Ground-state bootstrap of a soft mode with three components

On the whole of ℝ³, with ħ = 1, H = ½(p_x² + p_y² + p_z²) + V and
  V = 0.5(x² + y² + z²) + 0.1(x² + y² + z²)² + 2(x²y² + x²z² + y²z²) + 0.1(x² + y² + z²)³ + 0.5x².
Bound the ground energy E₀ on both sides.

Bounds, including derived ones, are rounded outwards (lower ones down, upper ones up). Widths and growth factors come from the printed numbers, and keep two significant digits.

Expanded, V = 0.1x⁶ + 0.3x⁴y² + 0.3x⁴z² + 0.3x²y⁴ + 0.6x²y²z² + 0.3x²z⁴ + 0.1y⁶ + 0.3y⁴z² + 0.3y²z⁴ + 0.1z⁶ + 0.1x⁴ + 2.2x²y² + 2.2x²z² + 0.1y⁴ + 2.2y²z² + 0.1z⁴ + x² + 0.5y² + 0.5z². The ground state is invariant under z → −z, y → −y, x → −x and (y, z) → (z, y). The partial derivatives of V are
  V_x = 0.6x⁵ + 1.2x³y² + 1.2x³z² + 0.6xy⁴ + 1.2xy²z² + 0.6xz⁴ + 0.4x³ + 4.4xy² + 4.4xz² + 2x
  V_y = 0.6x⁴y + 1.2x²y³ + 1.2x²yz² + 0.6y⁵ + 1.2y³z² + 0.6yz⁴ + 4.4x²y + 0.4y³ + 4.4yz² + y
  V_z = 0.6x⁴z + 1.2x²y²z + 1.2x²z³ + 0.6y⁴z + 1.2y²z³ + 0.6z⁵ + 4.4x²z + 4.4y²z + 0.4z³ + z
Stationarity, ⟨[H, O]⟩ = 0, gives
  O = xp_x: ⟨p_x²⟩ = 0.6⟨x⁶⟩ + 1.2⟨x⁴y²⟩ + 1.2⟨x⁴z²⟩ + 0.6⟨x²y⁴⟩ + 1.2⟨x²y²z²⟩ + 0.6⟨x²z⁴⟩ + 0.4⟨x⁴⟩ + 4.4⟨x²y²⟩ + 4.4⟨x²z²⟩ + 2⟨x²⟩
  O = yp_y: ⟨p_y²⟩ = 0.6⟨x⁴y²⟩ + 1.2⟨x²y⁴⟩ + 1.2⟨x²y²z²⟩ + 0.6⟨y⁶⟩ + 1.2⟨y⁴z²⟩ + 0.6⟨y²z⁴⟩ + 4.4⟨x²y²⟩ + 0.4⟨y⁴⟩ + 4.4⟨y²z²⟩ + ⟨y²⟩
So E₀ = ⟨ε⟩, with ε = 0.4x⁶ + 1.2x⁴y² + 1.2x⁴z² + 1.2x²y⁴ + 2.4x²y²z² + 1.2x²z⁴ + 0.4y⁶ + 1.2y⁴z² + 1.2y²z⁴ + 0.4z⁶ + 0.3x⁴ + 6.6x²y² + 6.6x²z² + 0.3y⁴ + 6.6y²z² + 0.3z⁴ + 2x² + y² + z².

Every state has ⟨O†O⟩ ≥ 0, and the ground state also has ⟨O†[H, O]⟩ ≥ 0, as O cannot lower its energy. For O = ∂_x + W, with a polynomial W, these are ⟨P⟩ ≥ 0 and ⟨N⟩ ≥ 0, where
  P = xV_x + W² − W_x, N = ½V_xx − 2WV_x + 0.5|∇W|², and likewise in the other variables.

From below:
  O = ∂_x + 1.8x + 0.1x³ + 0.6xy² + 0.6xz²: P₁ = 0.61x⁶ + 1.32x⁴y² + 1.32x⁴z² + 0.96x²y⁴ + 1.92x²y²z² + 0.96x²z⁴ + 0.76x⁴ + 6.56x²y² + 6.56x²z² + 4.94x² − 0.6y² − 0.6z² − 1.8
  O = ∂_y + 1.6y + 0.6x²y + 0.1y³ + 0.6yz²: P₂ = 0.96x⁴y² + 1.32x²y⁴ + 1.92x²y²z² + 0.61y⁶ + 1.32y⁴z² + 0.96y²z⁴ + 6.32x²y² + 0.72y⁴ + 6.32y²z² − 0.6x² + 3.26y² − 0.6z² − 1.6
  O = ∂_z + 1.6z + 0.6x²z + 0.6y²z + 0.1z³: P₃ = 0.96x⁴z² + 1.92x²y²z² + 1.32x²z⁴ + 0.96y⁴z² + 1.32y²z⁴ + 0.61z⁶ + 6.32x²z² + 6.32y²z² + 0.72z⁴ − 0.6x² − 0.6y² + 3.26z² − 1.6
  ε − 0.52P₁ − 0.5P₂ − 0.5P₃ = 0.0828x⁶ + 0.0336x⁴y² + 0.0336x⁴z² + 0.0408x²y⁴ − 0.5184x²y²z² + 0.0408x²z⁴ + 0.095y⁶ + 0.06y⁴z² + 0.06y²z⁴ + 0.095z⁶ − 0.0952x⁴ + 0.0288x²y² + 0.0288x²z² − 0.06y⁴ + 0.28y²z² − 0.06z⁴ + 0.0312x² − 0.018y² − 0.018z² + 2.536
This equals 2.522 + Σ vᵀGv, where the positive pivots of G's Gaussian elimination show that it is a sum of squares:
  v = (z², y², 1), G = [0.041, 0.0406, −0.0225; 0.0406, 0.041, −0.0225; −0.0225, −0.0225, 0.014], pivots ≈ 0.041, 8.0×10⁻⁴, 0.0016
  v = (xz², xy², x³, x), G = [0.0268, 0.0068, −0.0362, 0.0198; 0.0068, 0.0268, −0.0362, 0.0198; −0.0362, −0.0362, 0.0828, −0.0476; 0.0198, 0.0198, −0.0476, 0.0312], pivots ≈ 0.027, 0.025, 0.0048, 0.0028
  v = (yz², y³, x²y, y), G = [0.2398, −0.09, −0.133, 0.0497; −0.09, 0.095, 0.007, −0.0505; −0.133, 0.007, 0.106, −0.0054; 0.0497, −0.0505, −0.0054, 0.027], pivots ≈ 0.24, 0.061, 0.0021, 1.2×10⁻⁴
  v = (z³, y²z, x²z, z), G = [0.095, −0.0899, 0.007, −0.0505; −0.0899, 0.24, −0.133, 0.0497; 0.007, −0.133, 0.106, −0.0054; −0.0505, 0.0497, −0.0054, 0.027], pivots ≈ 0.095, 0.15, 0.0024, 1.3×10⁻⁴
Hence E₀ ≥ 2.522.

From above:
  O = ∂_x + 3.4x − 0.3xy² − 0.3xz²: N₄ = 0.36x⁶y² + 0.36x⁶z² + 0.72x⁴y⁴ + 1.44x⁴y²z² + 0.72x⁴z⁴ + 0.36x²y⁶ + 1.08x²y⁴z² + 1.08x²y²z⁴ + 0.36x²z⁶ − 4.08x⁶ − 7.92x⁴y² − 7.92x⁴z² − 1.44x²y⁴ − 2.88x²y²z² − 1.44x²z⁴ − 1.22x⁴ − 26.74x²y² − 26.74x²z² + 0.345y⁴ + 0.69y²z² + 0.345z⁴ − 13x² + 1.18y² + 1.18z² + 6.78
  O = ∂_y + 2.8y + 0.3x²y: N₅ = −0.36x⁶y² − 0.72x⁴y⁴ − 0.72x⁴y²z² − 0.36x²y⁶ − 0.72x²y⁴z² − 0.36x²y²z⁴ − 6x⁴y² − 6.96x²y⁴ − 9.36x²y²z² − 3.36y⁶ − 6.72y⁴z² − 3.36y²z⁴ + 0.345x⁴ − 23.26x²y² + 0.6x²z² − 0.74y⁴ − 22.84y²z² + 0.3z⁴ + 3.04x² − 5y² + 2.2z² + 4.42
  O = ∂_z + 2.8z + 0.3x²z: N₆ = −0.36x⁶z² − 0.72x⁴y²z² − 0.72x⁴z⁴ − 0.36x²y⁴z² − 0.72x²y²z⁴ − 0.36x²z⁶ − 6x⁴z² − 9.36x²y²z² − 6.96x²z⁴ − 3.36y⁴z² − 6.72y²z⁴ − 3.36z⁶ + 0.345x⁴ + 0.6x²y² − 23.26x²z² + 0.3y⁴ − 22.84y²z² − 0.74z⁴ + 3.04x² + 2.2y² − 5z² + 4.42
  −ε − 0.2N₄ − 0.2N₅ − 0.2N₆ = 0.416x⁶ + 1.584x⁴y² + 1.584x⁴z² + 0.48x²y⁴ + 1.92x²y²z² + 0.48x²z⁴ + 0.272y⁶ + 0.816y⁴z² + 0.816y²z⁴ + 0.272z⁶ − 0.194x⁴ + 3.28x²y² + 3.28x²z² − 0.281y⁴ + 2.398y²z² − 0.281z⁴ − 0.616x² − 0.676y² − 0.676z² − 3.124
This equals −3.9 + 2.947x²y² + 2.946x²z² + 2.604y²z² + 1.53x²y²z² + Σ vᵀGv:
  v = (z², y², x², 1), G = [0.4382, 0.4364, 0.4852, −0.57685; 0.4364, 0.4378, 0.4847, −0.5766; 0.4852, 0.4847, 0.706, −0.6413; −0.57685, −0.5766, −0.6413, 0.776], pivots ≈ 0.44, 0.0032, 0.17, 0.015
  v = (x³, x), G = [0.416, −0.45; −0.45, 0.6666], pivots ≈ 0.42, 0.18
  v = (y³, x²y, y), G = [0.272, 0.24, −0.3594; 0.24, 1.584, −0.3182; −0.3594, −0.3182, 0.4772], pivots ≈ 0.27, 1.4, 0.0023
  v = (z³, y²z, x²z, z), G = [0.272, 0.408, 0.24, −0.3596; 0.408, 0.816, 0.195, −0.5394; 0.24, 0.195, 1.584, −0.3182; −0.3596, −0.5394, −0.3182, 0.4777], pivots ≈ 0.27, 0.20, 1.2, 0.0023
Hence E₀ ≤ 3.9.

Give weight 1 to x, y and z and weight 3 to each momentum. Both conditions, for all O up to a total weight, and stationarity, for products of two such O, form a semidefinite program in the moments. Its least and greatest ⟨H⟩ bound E₀, and its duals are checked exactly. The width between the bounds is relative to the zero-point energy, E₀ − min V ≈ 2.58.

constraints | free moments | lower | upper | width | seconds
⟨V⟩ with position moments only | 12 | 0 | none | — | 0.05
weight 3, without ⟨O†[H, O]⟩ ≥ 0 | 12 | 2.533 | none | — | 0.1
weight 3 (23 operators) | 16 | 2.533 | 3.24 | 0.27 | 0.2
weight 4 (47 operators) | 34 | 2.5700 | 2.588 | 0.0070 | 0.3
weight 5 (86 operators) | 59 | 2.57748 | 2.57812 | 2.5×10⁻⁴ | 0.9
weight 6 (150 operators) | 93 | 2.5777020 | 2.577727 | 9.7×10⁻⁶ | 2
weight 7 (249 operators) | 145 | 2.57771087 | 2.57771094 | 2.7×10⁻⁸ | 11

Trial states give E₀ ≤ 2.605 (Hartree product) and E₀ ≤ 2.57771090 (24 oscillator states a variable). The bootstrap's upper bound passes the first at weight 4.

With constraints left out at weight 5, each bound's distance from the opposite end of the best interval, [2.57771087, 2.57771090], grows by the factor in brackets:

restriction | lower | upper
momenta appear in no product | 2.5757 (×8.7) | 2.87 (×710)
no O above weight 3 mixes variables | 2.564 (×59) | 2.88 (×740)
no O above weight 3 mixes three variables | 2.57732 (×1.7) | 2.5792 (×3.6)
⟨O†O⟩ only without momenta | 2.11 (×2000) | 2.670 (×230)
⟨O†O⟩ only to weight 4 | 2.5720 (×25) | 2.5866 (×22)

The same constraints bound other means. The further columns are uncertified.

mean of | certified at weight 5 | a loose optimum at weight 3, without ⟨O†[H, O]⟩ ≥ 0 | Hartree product state
x² | [0.22098, 0.22135] | 0.2480 | 0.22
y² | [0.24696, 0.24742] | 0.28 | 0.24
x²y² | [0.04918, 0.04953] | 0.020 | 0.052
y²z² | [0.05399, 0.05457] | 0.023 | 0.058
x⁴ | [0.14299, 0.14357] | 0.1484 | 0.14
p_x² | [1.14607, 1.14670] | 1.14 | 1.16

The loose optimum has ⟨x⁴⟩/⟨x²⟩² = 2.41, while the true ratio is in [2.918, 2.941]. O = y − 0.1x²y − 0.03y³ − 0.11yz² has zero mean, ⟨O[H, O]⟩ ≤ 0.4349 and ⟨O²⟩ ≥ 0.216, so E₁ − E₀ ≤ 2.014 (diagonalization gives 2.011). The variance of x is at least 0.22, so the dipole sum rule makes its polarizability at least 4 × 0.22² ≥ 0.193.